The saturation field of a spin-(½, 3/2) Heisenberg strip with two sites, one triangle and one square per cell

Each cell n ∈ ℤ has spins aₙ and bₙ of lengths ½ and 3/2 (ħ = 1), and

H = H₀ − h Sᶻ_total, with H₀ = Σₙ [aₙ·bₙ + aₙ·bₙ₊₁ + bₙ·aₙ₊₁ + aₙ·aₙ₊₂].

Bracket h_sat, the least h at which the polarized state is a ground state.

Upper bounds are rounded up.

The polarized state has ⟨H₀⟩ = 3 × 3/4 + 1/4 = 2.5 per cell. A magnon (one spin lowered by a step) of momentum k costs an eigenvalue of h + T, where the Hermitian matrix T has

T_aa = −5.5 + cos 2k, T_bb = −1.5, T_ab = √3 (0.5 + cos k).

With u = cos k, det(h + T) = h² + 2u²h − 8h − 6u² − 3u + 9. This is h(h − 6) at k = 0 and h² − 6h + 6 at k = π. Over all k, the largest root in h occurs at k ≈ 0.435π. Below it a magnon lowers the energy, so h_sat ≥ h₁ = (19 + √61)/4 ≈ 6.70256.

For each spin let ν = s − Sᶻ and β = S⁺/√(2s). Then, summing the quadratic form over sites, H = const + β†(h + T)β + V, with

V = Σₙ [ν(aₙ)ν(bₙ) + ν(aₙ)ν(bₙ₊₁) + ν(bₙ)ν(aₙ₊₁) + ν(aₙ)ν(aₙ₊₂) + (h − 1.5) ν(bₙ)(ν(bₙ) − 1)/3].

Every part is nonnegative at h₁, so h_sat = h₁ exactly.

For comparison, H is the sum of the translates of

K = (1/2) (a₁·b₁ + a₂·b₂ + b₁·a₂ + b₂·a₃) + a₁·b₂ + a₁·a₃ − h[(1/3) (aᶻ₁ + aᶻ₂ + aᶻ₃) + (1/2) (bᶻ₁ + bᶻ₂)],

whose polarized state lies below all its states with 1, 2, 3 and 4 magnons beyond h ≈ 9.3021, 7.098, 5.055 and 3.291 respectively (no larger number needs more than the highest of these), so h_sat ≤ 9.303. Adding to K the best terms that cancel between translates gives 6.70257.

With coupling g on aₙ·aₙ₊₂, the cluster a₁…b₃ confirms each h₁ as h_sat to 0.00001:

g | h₁ | reached at
−1 | 6 | k = 0
0.25 | 6 | k = 0
0.5 | 6 | k = 0
1.5 | 5 + √7 ≈ 7.6458 | k ≈ 0.469π
2 | (43 + √673)/8 ≈ 8.6178 | k ≈ 0.481π
3 | (25 + √301)/4 ≈ 10.5873 | k ≈ 0.491π